The ground-state spin of Fe₇ as a sulfide-bridged vertex-sharing double cubane

Sites 1, 2, 4, 5, 6 are Fe³⁺ (s = 5/2); sites 3, 7 are Fe²⁺ (s = 2). H = Σ J Sᵢ·Sⱼ over 12 bonds (model values, cm⁻¹):
J = 200 on 1–2, 1–3, 1–4, 2–3, 2–4, 3–4, 4–5, 4–6, 4–7, 5–6, 5–7, 6–7
Without diagonalizing, which total spin from 1/2 to 33/2 has the least energy E(S)? M is the total Sᶻ.

Bounds are rounded outwards (lower ones down, upper ones up) unless marked “about”. Differences and the percentage come from the printed bounds.

Lieb–Mattis fails on the loop 1–2–3–1, with its 3 antiferromagnetic bonds. A best collinear state turns 2, 4, 5 down and frustrates 1–3, 2–4, 4–5, 6–7, for an energy −13500 + 2×4500 = −4500 and |M| = 3/2. Others tie with it at |M| = 5/2 and 7/2.

S(A) sums the spins on the sites A, and a ⊗ b → c gives the sizes of two spins and of their sum. In a coupled state Sᵢ acts as gᵢS(A) (projection theorem), with g = 1 at first. Joining A to B adds the energy K times the product S(A)·S(B), where K = Σ J gᵢgⱼ over the bonds between them:
  Align S(3,7) to 4: g = 1/2.
  S₅ with S₆, 5/2 ⊗ 5/2 → 0: product (0 − 8.75 − 8.75)/2 = −8.75, K = 200, energy −1750.
  S₁ with S₂, 5/2 ⊗ 5/2 → 0: product (0 − 8.75 − 8.75)/2 = −8.75, K = 200, energy −1750.
  S(3,7) with S₄, 4 ⊗ 5/2 → 3/2: product (3.75 − 20 − 8.75)/2 = −12.5, K = 2×200×(1/2) = 200, energy −2500.
So min E ≤ −2×1750 − 2500 = −6000, with S = 3/2 carried by S(3,4,7). DMRG finds nothing lower, which leaves E(3/2) ≤ −6000. Any sector with a lower bound above that is out.

Split H − 300M into solvable pieces, whose minima add up to a lower bound. M′ is a piece's own M:
  100 S(1,2,3,4)² − 300M′ is least at spin 1/2: 100×0.75 − 300×(1/2) = −75; likewise S(4,5,6,7)²
The pieces' fields total 300 on 1, 2, 3, 5, 6, 7; 2×300 = 600 on 4. The field in excess on single spins costs at most 300×(5/2) = 750. Subtract the squares' s(s+1) terms, 6450. The sum is −2×75 − 750 − 6450 = −7350, so at M = S, E(S) ≥ −7350 + 300S. That reaches −6000 at S = 9/2, and excludes S ≥ 11/2.

A moment bound minimizes ⟨H⟩ requiring only ⟨O†O⟩ ≥ 0 for spin polynomials O of a given degree (at degree 3, scalars and vectors on connected sites), and that S² acts as S(S+1) in the moments used. Optimality adds two facts about a sector's lowest state: ⟨[H, Sᵢ·Sⱼ×Sₖ]⟩ = 0, and ⟨[O, [H, O]]⟩ ≥ 0 for O = Σ c Sᵢ·Sⱼ. Certified bounds on E(S) (costs are for S = 3/2), with a dash where one wasn't run:
S | multiplets | degree 1 (7 moments, <0.1 s) ≥ | degree 2 (61, <0.1 s) ≥ | + optimality (61, 0.1 s) ≥ | + degree 3 (240, 0.6 s) ≥ | trial ≤
1/2 | 835 | −6231.2 | −5951.7 | −5951.7 | −5951.0 | −5899.9
3/2 | 1560 | −6397.9 | −6005.9 | −6005.9 | −6000.1 | −6000.0
5/2 | 2085 | −6450.1 | −5957.0 | −5956.9 | −5950.1 | −5899.9
7/2 | 2360 | −6399.0 | −5807.5 | – | – | –
9/2 | 2385 | −6246.7 | −5557.9 | – | – | –
At S = 1/2 the degree 3 minimization didn't converge, so that bound holds but may be needlessly low.
The spins not listed are already excluded.

Degree 1 removes none; degree 2 removes S = 1/2, 5/2, 7/2 and 9/2. E(3/2) is enclosed to 0.1 cm⁻¹ (0.0017% of 6000). So the ground state has S = 3/2. The lowest level of another spin lies between −5951 + 6000 = 49 and −5899.9 + 6000.1 = 100.2 cm⁻¹ higher. In H − hM, no higher spin crosses before h = −5950.1 + 6000 = 49.9 cm⁻¹, about 53 T at g = 2 (0.9337 cm⁻¹ per tesla).

Uncertified mean ⟨Sᶻᵢ⟩ at M = S = 3/2 in the last relaxation (DMRG state in brackets): 0.60 (0.52) on {1,2,5,6}, 0.30 (0.46) on {3,7}, −1.50 (−1.50) on {4}.